Positive operators on three qubits: is AB + BA ≥ 0?

X, Y, Z are Pauli matrices, and a string is a product of them. Show that A and B are nonnegative, and decide whether AB + BA ≥ 0, as it would be for numbers.
  (a) A = 5 + 2X₁X₂ + X₃ − 2Y₁Y₃; B = 4 − Z₂ − 3Z₂Z₃
  (b) A = 9 − 4X₁X₂ − 3X₃ + 3Y₁Y₃; B = 6 − 2Z₂ − 3Z₂Z₃
  (c) A = 6 + X₁X₂ + 2X₃ − 4Y₁Y₃; B = 7 − 2Z₂ − 4Z₂Z₃
  (d) A = 4 + 2X₁X₂ − X₃ + Y₁Y₃; B = 4 − Z₂ − 3Z₂Z₃

Bounds are rounded outwards (lower ones down, upper ones up).

(a) A sum Σ aP of mutually anticommuting strings squares to Σ a², so it is at least −√(Σ a²). Splitting the terms into such groups,
  2X₁X₂ − 2Y₁Y₃ ≥ −√(4 + 4) = −2√2
  X₃ ≥ −1
and A ≥ 4 − 2√2 ≥ 1.17. Likewise
  −Z₂ − 3Z₂Z₃ ≥ −4 (term by term)
and B ≥ 0. If A and B commuted, that would settle it. But AB − BA = 4iX₁Y₂ + 12iX₁Y₂Z₃ + 6iZ₂Y₃ + 12iY₁Z₂X₃.

Anticommuting pairs drop out of the symmetric product: AB + BA = 40 + 16X₁X₂ − 2Z₂X₃ + 8X₃ + 4Y₁Z₂Y₃ − 16Y₁Y₃ − 10Z₂ − 30Z₂Z₃. The question is whether M = AB + BA = 40 + 2H is nonnegative, where H = 8X₁X₂ − Z₂X₃ + 4X₃ + 2Y₁Z₂Y₃ − 8Y₁Y₃ − 5Z₂ − 15Z₂Z₃.

Take the state (unnormalized, with Z = 1 on ↑):
  6|↑↑↑⟩ − |↑↑↓⟩ − |↓↑↓⟩ − |↓↓↑⟩ + |↓↓↓⟩ on sites 1, 2 and 3, with ⟨Z₂⟩ = 9/10, ⟨X₃⟩ = ⟨X₁X₂⟩ = −7/20, ⟨Y₁Y₃⟩ = ⟨Y₁Z₂Y₃⟩ = 3/10, ⟨Z₂X₃⟩ = −1/4, ⟨Z₂Z₃⟩ = 17/20
This gives ⟨H⟩ = 8·(−7/20) + 1/4 + 4·(−7/20) + 2·(3/10) − 8·(3/10) − 5·(9/10) − 15·(17/20) = −23. Then ⟨M⟩ = 40 + 2·(−23) = −6, so the inequality is false. M's least eigenvalue (uncertified) is about −6.367.

(b) Grouping the terms,
  −4X₁X₂ + 3Y₁Y₃ ≥ −√(16 + 9) = −5
  −3X₃ ≥ −3
and A ≥ 1. Likewise
  −2Z₂ − 3Z₂Z₃ ≥ −5 (term by term)
and B ≥ 1. But AB − BA = −16iX₁Y₂ − 24iX₁Y₂Z₃ − 18iZ₂Y₃ − 18iY₁Z₂X₃.

Now AB + BA = 108 − 48X₁X₂ + 12Z₂X₃ − 36X₃ − 12Y₁Z₂Y₃ + 36Y₁Y₃ − 36Z₂ − 54Z₂Z₃. The question is whether M = AB + BA = 108 + 6H is nonnegative, where H = −8X₁X₂ + 2Z₂X₃ − 6X₃ − 2Y₁Z₂Y₃ + 6Y₁Y₃ − 6Z₂ − 9Z₂Z₃.

Take the state:
  7|↑↑↑⟩ + 2|↑↑↓⟩ + |↓↑↓⟩ + 2|↓↓↑⟩ + 2|↓↓↓⟩ on sites 1, 2 and 3, with ⟨Z₂⟩ = 23/31, ⟨X₃⟩ = ⟨X₁X₂⟩ = 18/31, ⟨Y₁Y₃⟩ = ⟨Y₁Z₂Y₃⟩ = −7/31, ⟨Z₂X₃⟩ = 10/31, ⟨Z₂Z₃⟩ = 22/31
This gives ⟨H⟩ = −8·(18/31) + 2·(10/31) − 6·(18/31) − 2·(−7/31) + 6·(−7/31) − 6·(23/31) − 9·(22/31) = −596/31 ≤ −19.2258. Then ⟨M⟩ = 108 + 6·(−596/31) = −228/31 ≤ −7.3548, so the inequality is false. M's least eigenvalue is about −8.442.

(c) Grouping the terms,
  2X₃ − 4Y₁Y₃ ≥ −√(4 + 16) = −2√5
  X₁X₂ ≥ −1
and A ≥ 5 − 2√5 ≥ 0.52. Likewise
  −2Z₂ − 4Z₂Z₃ ≥ −6 (term by term)
and B ≥ 1. But AB − BA = 4iX₁Y₂ + 8iX₁Y₂Z₃ + 16iZ₂Y₃ + 32iY₁Z₂X₃.

Now AB + BA = 84 + 14X₁X₂ − 8Z₂X₃ + 28X₃ + 16Y₁Z₂Y₃ − 56Y₁Y₃ − 24Z₂ − 48Z₂Z₃. The question is whether M = AB + BA = 84 + 2H is nonnegative, where H = 7X₁X₂ − 4Z₂X₃ + 14X₃ + 8Y₁Z₂Y₃ − 28Y₁Y₃ − 12Z₂ − 24Z₂Z₃.

Take the state:
  5|↑↑↑⟩ − 2|↑↑↓⟩ − |↑↓↓⟩ − 3|↓↑↑⟩ − |↓↑↓⟩ − |↓↓↑⟩ + |↓↓↓⟩ on sites 1, 2 and 3, with ⟨Z₂⟩ = 6/7, ⟨X₃⟩ = −8/21, ⟨X₁X₂⟩ = ⟨Z₂X₃⟩ = −2/7, ⟨Y₁Y₃⟩ = 4/7, ⟨Z₂Z₃⟩ = 5/7, ⟨Y₁Z₂Y₃⟩ = 10/21
This gives ⟨H⟩ = 7·(−2/7) − 4·(−2/7) + 14·(−8/21) + 8·(10/21) − 28·(4/7) − 12·(6/7) − 24·(5/7) = −962/21 ≤ −45.8095. Then ⟨M⟩ = 84 + 2·(−962/21) = −160/21 ≤ −7.6190, so the inequality is false. M's least eigenvalue is about −7.695.

(d) Grouping the terms,
  2X₁X₂ + Y₁Y₃ ≥ −√(4 + 1) = −√5
  −X₃ ≥ −1
and A ≥ 3 − √5 ≥ 0.76. Likewise
  −Z₂ − 3Z₂Z₃ ≥ −4 (term by term)
and B ≥ 0. But AB − BA = 4iX₁Y₂ + 12iX₁Y₂Z₃ − 6iZ₂Y₃ − 6iY₁Z₂X₃.

Now AB + BA = 32 + 16X₁X₂ + 2Z₂X₃ − 8X₃ − 2Y₁Z₂Y₃ + 8Y₁Y₃ − 8Z₂ − 24Z₂Z₃. The question is whether M = AB + BA = 32 + 2H is nonnegative, where H = 8X₁X₂ + Z₂X₃ − 4X₃ − Y₁Z₂Y₃ + 4Y₁Y₃ − 4Z₂ − 12Z₂Z₃.

Take the state:
  7|↑↑↑⟩ + 2|↑↑↓⟩ + |↑↓↑⟩ + 2|↑↓↓⟩ − 5|↓↑↑⟩ − 2|↓↓↑⟩ − 2|↓↓↓⟩ on sites 1, 2 and 3, with ⟨Z₂⟩ = 5/7, ⟨X₃⟩ = 40/91, ⟨X₁X₂⟩ = −46/91, ⟨Y₁Y₃⟩ = −24/91, ⟨Z₂X₃⟩ = 16/91, ⟨Z₂Z₃⟩ = 73/91, ⟨Y₁Z₂Y₃⟩ = −16/91
This gives ⟨H⟩ = 8·(−46/91) + 16/91 − 4·(40/91) + 16/91 + 4·(−24/91) − 4·(5/7) − 12·(73/91) = −1728/91 ≤ −18.9890. Then ⟨M⟩ = 32 + 2·(−1728/91) = −544/91 ≤ −5.9780, so the inequality is false. M's least eigenvalue is about −6.129.